Anticommuting sets for an Ising model with transverse fields on some sites on a graph of seven sites and eight bonds

Each site has a spin ½ with Pauli matrices X, Y, Z, and a string is a product of these. Enclose the lowest eigenvalue E₀ of
  (a) H = Z₁Z₂ + Z₂Z₃ + Z₂Z₄ + Z₂Z₅ + Z₃Z₆ + Z₄Z₆ + Z₅Z₆ + Z₆Z₇ − 4X₄ − X₅ − X₆
  (b) H = Z₁Z₂ + Z₂Z₃ + Z₂Z₄ + Z₂Z₅ + Z₃Z₆ + Z₄Z₆ + Z₅Z₆ + Z₆Z₇ − 4X₁ − 4X₂ − 2X₄
  (c) H = 2Z₁Z₂ + 2Z₂Z₃ + 2Z₂Z₄ + 2Z₂Z₅ + 2Z₃Z₆ + 2Z₄Z₆ + 2Z₅Z₆ + 2Z₆Z₇ − X₂

Bounds are rounded outwards (lower ones down, upper ones up). Percentages come from the rounded numbers as printed.

(a) Giving each term its own lowest eigenvalue, E₀ ≥ −14. These terms anticommute:
  Z₂Z₄ with X₄
  Z₂Z₅ with X₅
  Z₃Z₆ with X₆
  Z₄Z₆ with X₄, X₆
  Z₅Z₆ with X₅, X₆
  Z₆Z₇ with X₆
A sum Σ aP of mutually anticommuting strings squares to Σ a², so it is at least −√(Σ a²). Splitting the terms into such groups,
  −4X₄ + Z₂Z₄ ≥ −√(16 + 1) = −√17
  −X₅ + Z₂Z₅ ≥ −√(1 + 1) = −√2
  −X₆ + Z₃Z₆ ≥ −√(1 + 1) = −√2
  Z₁Z₂ + Z₂Z₃ + Z₄Z₆ + Z₅Z₆ + Z₆Z₇ ≥ −5 (term by term)
and E₀ ≥ −5 − 2√2 − √17 ≥ −11.9516.

Putting a = ⟨P⟩ gives Σ⟨P⟩² ≤ 1 on any such set. These inequalities can be added with weights, even where the sets overlap. The weighted sets
  1 × {Z₁Z₂}
  1 × {Z₂Z₃}
  2 × {Z₂Z₄, X₄}
  1 × {Z₂Z₅, X₅}
  1 × {Z₃Z₆, X₆}
  2 × {Z₄Z₆, X₄}
  1 × {Z₅Z₆, X₅}
  1 × {Z₆Z₇, X₆}
add up to ⟨Z₁Z₂⟩² + ⟨Z₂Z₃⟩² + 2⟨Z₂Z₄⟩² + ⟨Z₂Z₅⟩² + ⟨Z₃Z₆⟩² + 2⟨Z₄Z₆⟩² + ⟨Z₅Z₆⟩² + ⟨Z₆Z₇⟩² + 4⟨X₄⟩² + 2⟨X₅⟩² + 2⟨X₆⟩² ≤ 10. By Cauchy–Schwarz, with each squared coupling divided by its coefficient in that sum,
  ⟨H⟩² ≤ 10·(1 + 1 + 1/2 + 1 + 1 + 1/2 + 1 + 1 + 16/4 + 1/2 + 1/2) = 120,
so E₀ ≥ −2√30 ≥ −10.9545.

For an upper bound, take these blocks side by side (unnormalized, with Z = 1 on ↑):
  |↓↑↑⟩ + 4|↓↑↓⟩ on sites 1, 2 and 5, with ⟨Z₂⟩ = 1, ⟨X₅⟩ = 8/17, ⟨Z₅⟩ = ⟨Z₂Z₅⟩ = −15/17, ⟨Z₁Z₂⟩ = −1
  4|↓↑↑⟩ + |↓↑↓⟩ + 6|↓↓↑⟩ + |↓↓↓⟩ on sites 3, 4 and 6, with ⟨Z₃⟩ = −1, ⟨X₄⟩ = ⟨Z₆⟩ = 25/27, ⟨Z₄⟩ = ⟨Z₄Z₆⟩ = −10/27, ⟨X₆⟩ = 10/27, ⟨Z₃Z₆⟩ = −25/27
  |↓⟩ on site 7, with ⟨Z₇⟩ = −1
A term's mean is the product of its parts' means in the blocks. This gives ⟨H⟩ = −1 − 1 − 10/27 − 15/17 − 25/27 − 10/27 + (−15/17)·(25/27) + (25/27)·(−1) − 4·(25/27) − 8/17 − 10/27 = −1658/153 ≤ −10.8366.

Hence −10.9545 ≤ E₀ ≤ −10.8366, a gap of 1.1% of the trial energy's depth below the spectrum's mean (at 0). Numerically (uncertified) E₀ ≈ −10.8622, so the lower bound has 78% of the slack.

(b) Term by term, E₀ ≥ −18. These terms anticommute:
  Z₁Z₂ with X₁, X₂
  Z₂Z₃ with X₂
  Z₂Z₄ with X₂, X₄
  Z₂Z₅ with X₂
  Z₄Z₆ with X₄
Grouping the terms,
  −4X₁ + Z₁Z₂ ≥ −√(16 + 1) = −√17
  −4X₂ + Z₂Z₃ ≥ −√(16 + 1) = −√17
  −2X₄ + Z₂Z₄ ≥ −√(4 + 1) = −√5
  Z₂Z₅ + Z₃Z₆ + Z₄Z₆ + Z₅Z₆ + Z₆Z₇ ≥ −5 (term by term)
and E₀ ≥ −5 − √5 − 2√17 ≥ −15.4823.

The weighted sets
  9 × {Z₁Z₂, X₁}
  4 × {Z₂Z₃, X₂}
  3 × {Z₂Z₄, X₂}
  1 × {Z₂Z₄, X₄}
  4 × {Z₂Z₅, X₂}
  2 × {Z₃Z₆}
  4 × {Z₄Z₆, X₄}
  2 × {Z₅Z₆}
  2 × {Z₆Z₇}
add up to 9⟨Z₁Z₂⟩² + 4⟨Z₂Z₃⟩² + 4⟨Z₂Z₄⟩² + 4⟨Z₂Z₅⟩² + 2⟨Z₃Z₆⟩² + 4⟨Z₄Z₆⟩² + 2⟨Z₅Z₆⟩² + 2⟨Z₆Z₇⟩² + 9⟨X₁⟩² + 11⟨X₂⟩² + 5⟨X₄⟩² ≤ 31. By Cauchy–Schwarz,
  ⟨H⟩² ≤ 31·(1/9 + 1/4 + 1/4 + 1/4 + 1/2 + 1/4 + 1/2 + 1/2 + 16/9 + 16/11 + 4/5) = 203887/990,
so E₀ ≥ −14.3509.

For an upper bound, take these blocks side by side:
  5|↑↑↓⟩ + 3|↑↓↓⟩ + 6|↓↑↓⟩ + 3|↓↓↓⟩ on sites 1, 2 and 3, with ⟨X₁⟩ = 78/79, ⟨X₂⟩ = 66/79, ⟨Z₂⟩ = 43/79, ⟨Z₃⟩ = −1, ⟨Z₁Z₂⟩ = −11/79, ⟨Z₂Z₃⟩ = −43/79
  |↑↓↑⟩ + 2|↓↓↑⟩ on sites 4, 5 and 6, with ⟨X₄⟩ = 4/5, ⟨Z₄⟩ = ⟨Z₄Z₆⟩ = −3/5, ⟨Z₅⟩ = ⟨Z₅Z₆⟩ = −1, ⟨Z₆⟩ = 1
  |↓⟩ on site 7, with ⟨Z₇⟩ = −1
This gives ⟨H⟩ = −11/79 − 43/79 + (43/79)·(−3/5) + (43/79)·(−1) − 1 − 3/5 − 1 − 1 − 4·(78/79) − 4·(66/79) − 2·(4/5) = −5548/395 ≤ −14.0455.

Hence −14.3509 ≤ E₀ ≤ −14.0455, a gap of 2.2% of the trial energy's depth below the spectrum's mean (at 0). Numerically E₀ ≈ −14.0813, so the lower bound has 88% of the slack.

(c) Term by term, E₀ ≥ −17. These terms anticommute:
  Z₁Z₂ with X₂
  Z₂Z₃ with X₂
  Z₂Z₄ with X₂
  Z₂Z₅ with X₂
Grouping the terms,
  −X₂ + 2Z₁Z₂ ≥ −√(1 + 4) = −√5
  2Z₂Z₃ + 2Z₂Z₄ + 2Z₂Z₅ + 2Z₃Z₆ + 2Z₄Z₆ + 2Z₅Z₆ + 2Z₆Z₇ ≥ −14 (term by term)
and E₀ ≥ −14 − √5 ≥ −16.2361.

The weighted sets
  1 × {Z₁Z₂, X₂}
  1 × {Z₂Z₃, X₂}
  1 × {Z₂Z₄, X₂}
  1 × {Z₂Z₅, X₂}
  1 × {Z₃Z₆}
  1 × {Z₄Z₆}
  1 × {Z₅Z₆}
  1 × {Z₆Z₇}
add up to ⟨Z₁Z₂⟩² + ⟨Z₂Z₃⟩² + ⟨Z₂Z₄⟩² + ⟨Z₂Z₅⟩² + ⟨Z₃Z₆⟩² + ⟨Z₄Z₆⟩² + ⟨Z₅Z₆⟩² + ⟨Z₆Z₇⟩² + 4⟨X₂⟩² ≤ 8. By Cauchy–Schwarz,
  ⟨H⟩² ≤ 8·(4 + 4 + 4 + 4 + 4 + 4 + 4 + 4 + 1/4) = 258,
so E₀ ≥ −√258 ≥ −16.0624.

For an upper bound, take the uniform mixture with Z₁Z₂ = Z₂Z₃ = Z₃Z₆ = Z₄Z₆ = Z₅Z₆ = Z₆Z₇ = −1. Only products of the fixed strings have nonzero means, so ⟨Z₂Z₄⟩ = ⟨Z₂Z₅⟩ = −1, ⟨X₂⟩ = 0. This gives ⟨H⟩ = 2·(−1) + 2·(−1) + 2·(−1) + 2·(−1) + 2·(−1) + 2·(−1) + 2·(−1) + 2·(−1) = −16.

Hence −16.0624 ≤ E₀ ≤ −16, a gap of 0.39% of the trial energy's depth below the spectrum's mean (at 0). Numerically E₀ ≈ −16.0623, so the upper bound has over 99% of the slack.